Two coupled potential curves

(a) A particle on the line with two internal states has H = −d²/dx² + [[V₁, C], [C, V₂]] (ħ²/2m = 1), with V₁ = x² + x, V₂ = 9x² − 6x and C = 2. Enclose its lowest energy E₀.
(b) As in (a), with V₁ = x² + 2x.
(c) As in (a), with V₁ = x² + 4x.

Bounds are rounded outwards (lower ones down, upper ones up). Gaps and percentages come from the rounded numbers as printed.

(a) Each channel obeys −d²/dx² ≥ W′ − W² with a W of its own. So with Uᵢ = Vᵢ + Wᵢ′ − Wᵢ², H ≥ E if U₁ > E and (U₁ − E)(U₂ − E) ≥ C² everywhere.

The uncoupled oscillators' W₁ = x + 1/2 and W₂ = 3x − 1 give the constants 3/4 and 2, so E₀ ≥ 11/8 − √((5/8)² + 4) = 11/8 − √281/8 > −0.73.

Take W₁ = 5x/6 and W₂ = 17x/6 − 2/3, and E = −9/16. Then
  U₁ − E = 11x²/36 + x + 67/48 = (11/36)(x + 18/11)² + 305/528
  U₂ − E = 35x²/36 − 20x/9 + 425/144
  (U₁ − E)(U₂ − E) − C² = 385x⁴/1296 + 95x³/324 + 95x²/2592 − 65x/432 + 827/6912 = (385/1296)(x² + 38x/77 − 1/4)² + (2815/24948)(x − 385/1126)² + 1336/15201
so E₀ ≥ −9/16 > −0.57.

Upper bound. Put exp(−a(x − bᵢ)²/2) in channel i, with overlap exp(−a(b₁ − b₂)²/4). For a = 2, b₁ = 0 and b₂ = 1/3, the channels' energies are 1 + 1/4 = 5/4 and 1 + 9/4 − 1 = 9/4, and their coupling is 2e^(−1/18). So E₀ ≤ 7/4 − √((1/2)² + 4e^(−1/9)) < −0.20.

So −0.57 ≤ E₀ ≤ −0.20, a gap of 19% of the height above the lower adiabatic curve's minimum (1.99). Numerically (uncertified) E₀ ≈ −0.423. On the same scale the lower bounds −0.73 and −0.57 miss it by 15% and 7.4%, and the upper by 11%.

(b) The uncoupled oscillators' W₁ = x + 1 and W₂ = 3x − 1 give the constants 0 and 2, so E₀ ≥ 1 − √(1² + 4) = 1 − √5 > −1.24.

Take W₁ = 4x/5 + 1/2 and W₂ = 13x/5 − 3/5, and E = −4/5. Then
  U₁ − E = 9x²/25 + 6x/5 + 27/20 = (9/25)(x + 5/3)² + 7/20
  U₂ − E = 56x²/25 − 72x/25 + 76/25
  (U₁ − E)(U₂ − E) − C² = 504x⁴/625 + 1032x³/625 + 414x²/625 − 6x/25 + 13/125 = (504/625)(x² + 43x/42 − 1/8)² + (82/4375)(x − 147/164)² + 313/4100
so E₀ ≥ −4/5 = −0.8.

For a = 3/2, b₁ = −1/2 and b₂ = 0, the channels' energies are 3/4 + 1/3 − 3/4 = 1/3 and 3/4 + 3 = 15/4, and their coupling is 2e^(−3/32). So E₀ ≤ 49/24 − √((41/24)² + 4e^(−3/16)) < −0.45.

So −0.80 ≤ E₀ ≤ −0.45, a gap of 21% of the height above the lower adiabatic curve's minimum (1.66). Numerically (uncertified) E₀ ≈ −0.669. On the same scale the lower bounds −1.24 and −0.80 miss it by 34% and 7.9%, and the upper by 13%.

(c) The uncoupled oscillators' W₁ = x + 2 and W₂ = 3x − 1 give the constants −3 and 2, so E₀ ≥ −1/2 − √((5/2)² + 4) = −1/2 − √41/2 > −3.702.

Take W₁ = W₂ = 3x/4 + 7/6, and E = −11/3. Then
  U₁ − E = 7x²/16 + 9x/4 + 55/18 = (7/16)(x + 18/7)² + 41/252
  U₂ − E = 135x²/16 − 31x/4 + 55/18
  (U₁ − E)(U₂ − E) − C² = 945x⁴/256 + 499x³/32 + 697x²/72 − 605x/36 + 1729/324 = (x − 2/5)²[(945/256)(x + 2374/945)² + 15301/30240] + (1/8)(x − 658/225)² + 371777/810000
so E₀ ≥ −11/3 > −3.667.

Take W₁ = 11x/12 + 7/4 and W₂ = 5x/3 − 1/6, and E = −129/40. Then
  U₁ − E = 23x²/144 + 19x/24 + 259/240 = (23/144)(x + 57/23)² + 271/2760
  U₂ − E = 56x²/9 − 49x/9 + 1751/360
  (U₁ − E)(U₂ − E) − C² = 161x⁴/162 + 5257x³/1296 + 164929x²/51840 − 3499x/1728 + 107909/86400 = (x − 1/4)²[(161/162)(x + 843/368)² + 20899/176640] + (1/16)(x + 343/120)² + 111967/276480
so E₀ ≥ −129/40 = −3.225.

For a = 1, b₁ = −2 and b₂ = −1, the channels' energies are 1/2 + 1/2 − 4 = −3 and 1/2 + 9/2 + 15 = 20, and their coupling is 2e^(−1/4). So E₀ ≤ 17/2 − √((23/2)² + 4e^(−1/2)) < −3.105.

So −3.225 ≤ E₀ ≤ −3.105, a gap of 12% of the height above the lower adiabatic curve's minimum (0.966). Numerically (uncertified) E₀ ≈ −3.1122. On the same scale the lower bounds −3.702, −3.667 and −3.225 miss it by 61%, 57% and 12%, and the upper by 0.75%.